A one-dimensional cluster A₂B₂C with contact forces

The real line holds two bosons A of mass 2, two bosons B of mass 2 and one particle C of mass 1. H = Σpᵢ²/2mᵢ + Σgᵢⱼδ(xᵢ − xⱼ) over ten pairs (ħ = 1), where g(AA) = −4, g(AB) = −3, g(AC) = −2, g(BB) = −1 and g(BC) = −2. Is A₂B₂C stable, and where is the bottom E of its spectrum?

Decimal bounds, including those on the margin of stability, are rounded outwards (lower ones down, upper ones up). Percentages come from the printed bounds.

A pair of reduced mass μ has the cusp exp(−κ|x|), with κ = −μg: κ(AA) = 4 × 1 = 4, κ(AB) = 3 × 1 = 3, κ(AC) = 2 × 2/3 = 4/3, κ(BB) = 1 × 1 = 1 and κ(BC) = 2 × 2/3 = 4/3. So A₂ is bound at −½ × 4 × 4 = −8, AB is bound at −½ × 3 × 3 = −9/2, AC is bound at −½ × 4/3 × 2 = −4/3, B₂ is bound at −½ × 1 × 1 = −1/2 and BC is bound at −½ × 4/3 × 2 = −4/3.

Hall–Post: the internal kinetic energy is the sum of the pairs' relative ones with weights (mᵢ + mⱼ)/9, and each weight divides that pair's energy. That gives E ≥ −8/(4/9) − 4 × (9/2)/(4/9) − 2 × (4/3)/(1/3) − (1/2)/(4/9) − 2 × (4/3)/(1/3) = −605/8 = −75.6250.

Barta: E is at least the least Hψ/ψ of any positive ψ. The product ψ of the ten cusps cancels every δ, and decays in each gap at the rate a = Σκ of the pairs spanning it. With vᵢ = −∂ᵢ ln ψ/mᵢ, the 16 orderings up to reflection have
ordering | a | v | Hψ/ψ = −Σ½mv² | probability, rounded to sum to 1
AABBC | 34/3, 44/3, 11, 16/3 | −17/3, −5/3, 11/6, 17/6, 16/3 | −121/2 | 0.0840
AABCB | 34/3, 44/3, 11, 25/3 | −17/3, −5/3, 11/6, 8/3, 25/6 | −355/6 | 0.0538
AACBB | 34/3, 44/3, 44/3, 25/3 | −17/3, −5/3, 0, 19/6, 25/6 | −1121/18 | 0.0403
ABABC | 34/3, 41/3, 11, 16/3 | −17/3, −7/6, 4/3, 17/6, 16/3 | −115/2 | 0.0902
ABACB | 34/3, 41/3, 11, 25/3 | −17/3, −7/6, 4/3, 8/3, 25/6 | −337/6 | 0.0577
ABBAC | 34/3, 41/3, 14, 16/3 | −17/3, −7/6, −1/6, 13/3, 16/3 | −133/2 | 0.0708
ABBCA | 34/3, 41/3, 14, 34/3 | −17/3, −7/6, −1/6, 8/3, 17/3 | −415/6 | 0.0333
ABCAB | 34/3, 41/3, 41/3, 25/3 | −17/3, −7/6, 0, 8/3, 25/6 | −1043/18 | 0.0464
ABCBA | 34/3, 41/3, 41/3, 34/3 | −17/3, −7/6, 0, 7/6, 17/3 | −1205/18 | 0.0171
ACABB | 34/3, 14, 44/3, 25/3 | −17/3, −8/3, −1/3, 19/6, 25/6 | −379/6 | 0.0423
ACBAB | 34/3, 14, 41/3, 25/3 | −17/3, −8/3, 1/6, 8/3, 25/6 | −361/6 | 0.0453
BAABC | 25/3, 41/3, 11, 16/3 | −25/6, −8/3, 4/3, 17/6, 16/3 | −97/2 | 0.1226
BAACB | 25/3, 41/3, 11, 25/3 | −25/6, −8/3, 4/3, 8/3, 25/6 | −283/6 | 0.0785
BABAC | 25/3, 41/3, 14, 16/3 | −25/6, −8/3, −1/6, 13/3, 16/3 | −115/2 | 0.0963
BACAB | 25/3, 41/3, 41/3, 25/3 | −25/6, −8/3, 0, 8/3, 25/6 | −881/18 | 0.0316
BBAAC | 25/3, 44/3, 14, 16/3 | −25/6, −19/6, 1/3, 13/3, 16/3 | −121/2 | 0.0898
The least value, in ABBCA, proves E ≥ −415/6 ≥ −69.1667. The probabilities go as 1/Πa, halved for ABCBA and BACAB with no separate mirror image, and averaging with their unrounded values gives E ≤ −57.6107.

The v need not be a gradient. Squaring ∂ᵢ + mᵢvᵢ proves E ≥ −max Σ½mv² whenever the separation speeds of two neighbours, before and after their exchange, add up to at least −2g: 8 for AA, 6 for AB, 4 for AC, 2 for BB and 4 for BC. The optimum rounds to this, with v reversed and negated in mirror images.
ordering | v | Σ½mv²
AABBC | −5.57, −1.57, 1.76, 2.76, 5.24 | 57.9338
AABCB | −5.58, −1.58, 1.52, 2.75, 4.27 | 57.95735
AACBB | −5.54, −1.54, 0.22, 2.99, 3.99 | 57.9476
ABABC | −5.48, −1.5, 1.17, 3.11, 5.41 | 57.95545
ABACB | −5.46, −1.64, 1.26, 2.77, 4.47 | 57.90615
ABBAC | −5.24, −1.15, −0.15, 3.91, 5.25 | 57.87195
ABBCA | −5.17, −1.14, −0.14, 2.52, 5.18 | 58.0557
ABCAB | −5.37, −1.58, −0.06, 2.43, 4.56 | 58.0336
ABCBA | −5.21, −1.34, 0, 1.34, 5.21 | 57.8794
ACABB | −5.41, −2.59, −0.35, 3.02, 4.02 | 58.02545
ACBAB | −5.37, −2.66, −0.18, 2.45, 4.42 | 57.946
BAABC | −4.73, −2.71, 1.29, 3.37, 5.52 | 57.9732
BAACB | −4.82, −2.64, 1.36, 2.83, 4.68 | 57.95845
BABAC | −4.46, −2.55, 0.19, 4.11, 5.4 | 57.9023
BACAB | −4.74, −2.53, 0, 2.53, 4.74 | 57.737
BBAAC | −4.05, −3.05, 0.21, 4.21, 5.39 | 57.99925
In BAABC, for instance, BA has 2.02 + 3.98 = 6 with ABABC, AA has 2 × 4 = 8, AB has 2.08 + 3.92 = 6 with BABAC and BC has 2.15 + 1.85 = 4 with BAACB. Hence E ≥ −58.0557.

For an upper bound, let the rate in a gap depend freely on the two groups that it separates: a = 11 for A–AB₂C, 8.8 for B–A₂BC, 5.4 for C–A₂B₂, 14.5 for A₂–B₂C, 13.9 for AB–ABC, 13.7 for AC–AB₂, 14.5 for B₂–A₂C and 11.5 for BC–A₂B.
ordering | probability, rounded to sum to 1 | v | Σ½mv² | contacts Σga
AABBC | 0.0872 | −5.5, −1.75, 1.5, 3.05, 5.4 | 59.45 | −44 − 43.5 − 11.5 − 10.8 = −109.8
AABCB | 0.0535 | −5.5, −1.75, 1.5, 2.7, 4.4 | 58.57 | −44 − 43.5 − 23 − 17.6 = −128.1
AACBB | 0.0425 | −5.5, −1.75, 0, 2.85, 4.4 | 60.80 | −44 − 29 − 29 − 8.8 = −110.8
ABABC | 0.0910 | −5.5, −1.45, 1.2, 3.05, 5.4 | 57.68 | −33 − 41.7 − 34.5 − 10.8 = −120
ABACB | 0.0559 | −5.5, −1.45, 1.2, 2.7, 4.4 | 56.80 | −33 − 41.7 − 23 − 17.6 = −115.3
ABBAC | 0.0764 | −5.5, −1.45, 0.1, 4.15, 5.4 | 64.17 | −33 − 13.9 − 41.1 − 10.8 = −98.8
ABBCA | 0.0375 | −5.5, −1.45, 0.1, 2.7, 5.5 | 66.26 | −33 − 13.9 − 27.4 − 22 = −96.3
ABCAB | 0.0462 | −5.5, −1.45, 0, 2.55, 4.4 | 58.22 | −33 − 27.8 − 27.8 − 26.4 = −115
ABCBA | 0.0185 | −5.5, −1.45, 0, 1.45, 5.5 | 64.71 | −33 − 27.8 − 27.8 − 33 = −121.6
ACABB | 0.0449 | −5.5, −2.7, −0.4, 2.85, 4.4 | 61.54 | −22 − 27.4 − 43.5 − 8.8 = −101.7
ACBAB | 0.0469 | −5.5, −2.7, −0.1, 2.55, 4.4 | 59.77 | −22 − 27.4 − 41.7 − 26.4 = −117.5
BAABC | 0.1138 | −4.4, −2.55, 1.2, 3.05, 5.4 | 51.19 | −26.4 − 55.6 − 34.5 − 10.8 = −127.3
BAACB | 0.0698 | −4.4, −2.55, 1.2, 2.7, 4.4 | 50.31 | −26.4 − 55.6 − 23 − 17.6 = −122.6
BABAC | 0.0955 | −4.4, −2.55, 0.1, 4.15, 5.4 | 57.68 | −26.4 − 41.7 − 41.1 − 10.8 = −120
BACAB | 0.0289 | −4.4, −2.55, 0, 2.55, 4.4 | 51.73 | −26.4 − 27.8 − 27.8 − 26.4 = −108.4
BBAAC | 0.0915 | −4.4, −2.85, 0.4, 4.15, 5.4 | 59.45 | −8.8 − 43.5 − 54.8 − 10.8 = −117.9
The unrounded entries give E ≤ −57.7834, and sums of 3, 8 and 24 such functions, with identical particles told apart and then symmetrized, give −57.8225, −57.8429 and −57.8504 (2.6 s).

Against E ≤ −57.8504, relative gaps are 31% for Hall–Post, 20% for Barta and 0.17% for the unrounded v, whose bound is −57.9482 (50 ms). Uncertified, the optimum's multipliers (and the trial state) give probability 0.106 (0.111) to BAABC, 0.095 (0.096) to BABAC and 0.094 (0.093) to BBAAC, the trial state's three likeliest orderings, while ⟨δ⟩ is 5.89 (5.85) for AA, 5.09 (5.08) for AB, 3.48 (3.47) for AC, 4.00 (4.08) for BB and 3.33 (3.34) for BC.

The same bound on the fragments gives thresholds of at least −41.6719 for C + A₂B₂, at least −32.3548 for B + A₂BC, at least −23.7579 for BC + A₂B, at least −20.5838 for A + AB₂C, at least −13.5503 for AB + ABC, at least −13.3133 for B₂ + A₂C, at least −12.9726 for AC + AB₂ and at least −12.2163 for A₂ + B₂C. So A₂B₂C is stable, by at least 16.1785, or about 28% of |E|.